Choosing moments to bound the energy of a seven-site cluster with 12 bonds in the extended Hubbard model

The seven sites have one orbital each, and the 12 bonds are 1–2–…–7, 1–4, 1–7, 2–5, 2–7, 3–5 and 4–7. The Hamiltonian is H = −t Σ hᵢⱼ + U Σ nᵢ↑nᵢ↓ + V Σ (nᵢ − 1)(nⱼ − 1), where hᵢⱼ = Σσ (c†ᵢσ cⱼσ + h.c.) hops along a bond. Here t = 1, U = 3 and V = 1 on the bonds, so energies are in units of t.

E₀ is the lowest energy of this finite lattice model with five electrons. Which of 11 families of constraints raise a lower bound on it most?

Bounds are rounded outwards (lower ones down, upper ones up), and in the table of candidates, shares between 1.5% and 2% are rounded down. Unless stated otherwise, gaps and percentages come from the printed numbers.

The one-electron levels are −3.552, −1, −0.569, 0, 1, 1.527 and 2.593, so five free electrons leave an open shell, with one in the orbital at −0.569, at a total of −9.67. With the interaction, the best determinant found gives E₀ ≤ −7.5710, and a Lanczos vector of spin 1/2 over 735 determinants gives E₀ ≤ −7.8865. Their difference, 0.3155, serves as the correlation energy.

A ground state chosen with total Sᶻ = ½ makes the matrix ⟨A†B⟩ positive semidefinite for A, B in any list of operators, and has ⟨A†(Σnᵢ − 5)⟩ = ⟨A†(Sᶻ − ½)⟩ = 0, so the least ⟨H⟩ under these conditions is a lower bound. The first list has 1, cᵢσ, nᵢ, nᵢ↑nᵢ↓, cᵢ↑cᵢ↓, the spins Sᵢ and their adjoints. Operators that lead to an impossible sector are set to annihilate the state. Averaging over the four permutations of the sites that preserve H leaves 133 unknown moments, and the bound is −10.3531. No state has the optimal moments found. They make site 1 empty, single and double with probabilities p₀ = 0.132, p₁ = 0.868 and p₂ = 0.000, for which Cauchy–Schwarz limits √(⟨h₁₂⟩² + ⟨h₁₄⟩² + ⟨h₁₇⟩²) to √(8p₁)(√p₀ + √p₂) = 0.96, yet they have √(0.747² + 0.747² + 1.388²) = 1.74.

At site 1 the equations of motion are
  [c₁↑, H] = −c₂↑ − c₄↑ − c₇↑ + 3n₁↓c₁↑ + φc₁↑,
  [n₁↓c₁↑, H] = 3n₁↓c₁↑ + φn₁↓c₁↑ − (n₁↓c₂↑ − S⁻₁c₂↓ + c†₂↓c₁↑c₁↓) − (n₁↓c₄↑ − S⁻₁c₄↓ + c†₄↓c₁↑c₁↓) − (n₁↓c₇↑ − S⁻₁c₇↓ + c†₇↓c₁↑c₁↓),
where φ = (n₂ − 1) + (n₄ − 1) + (n₇ − 1) is the potential of the other sites.
They suggest some of these 11 candidates, each taken together with adjoints, spin-rotated images and i ↔ j:
- Hubbard operators: nᵢ↓cᵢ↑ on the 7 sites
- singlet pairs: cᵢ↑cⱼ↓ − cᵢ↓cⱼ↑ on the 12 bonds
- triplet pairs: cᵢ↑cⱼ↑ on the 12 bonds
- spin-dressed electrons: Sᶻᵢcⱼ↑ + S⁻ᵢcⱼ↓ on the 12 bonds
- pair-dressed holes: c†ⱼ↓cᵢ↑cᵢ↓ on the 12 bonds
- spin-dressed Hubbard operators: Sᶻᵢ(nⱼ↓ − ½)cⱼ↑ + S⁻ᵢ(nⱼ↑ − ½)cⱼ↓ on the 12 bonds
- distant charge dressings: nᵢcₖ↑ on the 9 pairs i, k two bonds apart
- distant pair dressings: c†ₖ↓cᵢ↑cᵢ↓ on the 9 pairs i, k two bonds apart
- two-site density matrices: ρ ⪰ 0 on the 12 bonds
- three-site density matrices: ρ ⪰ 0 on the 23 connected triples
- stationarity conditions: ⟨[H, A†B]⟩ = 0, true of any eigenstate, for A and B of the form cᵢ↑ or nᵢ↓cᵢ↑

Each round tries every candidate left. The table gives the share of the remaining gap that it closes, and the best is kept. A row ends when its family is kept. We stop after six rounds. Figures for sets whose bounds aren't printed use unrounded values.

candidate | round 1 | round 2 | round 3 | round 4 | round 5 | round 6
Hubbard operators | 26% | 17%
singlet pairs | 11% | 1.6% | 1% | 0.2% | 1% | 0.1%
triplet pairs | 1% | 1.6% | 0.3% | 0.1% | 0.1% | <0.1%
spin-dressed electrons | 0.3% | 14% | 11% | 24%
pair-dressed holes | 23% | 10% | 4% | 15% | 19%
spin-dressed Hubbard operators | <0.1% | 7% | 7% | 8% | 8% | 8%
distant charge dressings | 32% | 16% | 63%
distant pair dressings | 11% | 1.8% | 5% | 8% | 10% | 23%
two-site density matrices | 38% | 0% | 0% | 0% | 0% | 0%
three-site density matrices | 63%
stationarity conditions | 0% | 7% | 4% | 5% | 4% | 6%

round | added | moments | largest block | seconds for the kept set | E₀ ≥ | gap/correlation energy
1 | three-site density matrices | 1327 | 11 | 2.7 | −8.7879 | 286%
2 | Hubbard operators | 1327 | 11 | 2.2 | −8.6341 | 237%
3 | distant charge dressings | 1501 | 17 | 2.4 | −8.1656 | 88%
4 | spin-dressed electrons | 1750 | 25 | 5.8 | −8.0998 | 68%
5 | pair-dressed holes | 2122 | 33 | 6.3 | −8.0589 | 55%
6 | distant pair dressings | 2536 | 42 | 12 | −8.0201 | 42%

The distant charge dressings work together with the Hubbard operators: they raise the bound by 0.140 in round 2, but by 0.4685 in round 3. Once the three-site density matrices are in, the gain from two-site density matrices falls from 0.945 to under 0.001. Leaving one family out of the final set multiplies its gap by 1.65 (three-site density matrices), 2.2 (Hubbard operators), 4.3 (distant charge dressings), 1.51 (spin-dressed electrons), 1.44 (pair-dressed holes) and 1.29 (distant pair dressings).

Here are some uncertified moments of the optima found, beside the symmetry-averaged trial state's.

moment | round 1 | round 2 | round 6 | trial state
⟨n₁⟩ | 0.733 | 0.749 | 0.783 | 0.816
⟨n₂⟩ | 0.582 | 0.549 | 0.485 | 0.400
⟨n₅⟩ | 0.877 | 0.884 | 0.924 | 0.944
⟨n₆⟩ | 0.615 | 0.635 | 0.618 | 0.678
⟨n₁↑n₁↓⟩ | 0.053 | 0.075 | 0.095 | 0.110
⟨n₂↑n₂↓⟩ | 0.014 | 0.042 | 0.034 | 0.023
⟨n₅↑n₅↓⟩ | 0.134 | 0.153 | 0.167 | 0.177
⟨n₆↑n₆↓⟩ | 0.008 | 0.012 | 0.012 | 0.012
⟨h₁₂⟩ | 0.745 | 0.728 | 0.702 | 0.717
⟨h₁₇⟩ | 1.232 | 1.257 | 1.295 | 1.375
⟨h₂₅⟩ | 0.597 | 0.603 | 0.589 | 0.580
⟨h₅₆⟩ | 0.724 | 0.712 | 0.698 | 0.705
⟨S₁·S₂⟩ | −0.075 | −0.066 | −0.062 | −0.053
⟨S₁·S₇⟩ | −0.199 | −0.189 | −0.236 | −0.257
⟨S₂·S₅⟩ | −0.045 | −0.048 | −0.038 | −0.029
⟨S₅·S₆⟩ | −0.009 | −0.017 | −0.038 | −0.043

The mean occupations per one-electron orbital, each rounded on its own, are:

level | round 1 | round 2 | round 6 | trial state
−3.552 | 1.997 | 1.985 | 1.965 | 1.963
−1.000 | 1.739 | 1.746 | 1.813 | 1.934
−0.569 | 0.909 | 0.940 | 0.914 | 0.994
0.000 | 0.299 | 0.271 | 0.186 | 0.019
1.000 | 0.041 | 0.040 | 0.073 | 0.050
1.527 | 0.013 | 0.015 | 0.034 | 0.026
2.593 | 0.003 | 0.002 | 0.015 | 0.015

With the multipliers checked in interval arithmetic, the families kept give −8.0201 ≤ E₀ ≤ −7.8865. For other values of V, here is the bracket with the first list and Hubbard operators, and the share of it that one more family closes.

V | 0 | 0.375 | 0.75 | 1.5 | 3
E₀ ≤ | −7.792 | −7.766 | −7.805 | −8.274 | −14.151
E₀ ≥ | −8.336 | −8.711 | −9.193 | −11.283 | −18.558
singlet pairs | 0% | 0% | 0% | 0% | 6%
triplet pairs | 0% | 0% | 0% | 7% | 26%
spin-dressed electrons | 68% | 30% | 14% | 4% | 6%
pair-dressed holes | 12% | 11% | 9% | 14% | 18%
spin-dressed Hubbard operators | 15% | 8% | 3% | 0.5% | 3%
distant charge dressings | 23% | 62% | 73% | 72% | 78%
distant pair dressings | 18% | 24% | 17% | 21% | 36%
two-site density matrices | 8% | 24% | 23% | 27% | 46%
three-site density matrices | 44% | 55% | 56% | 64% | 89%
stationarity conditions | 7% | 0% | 0% | 0% | 0%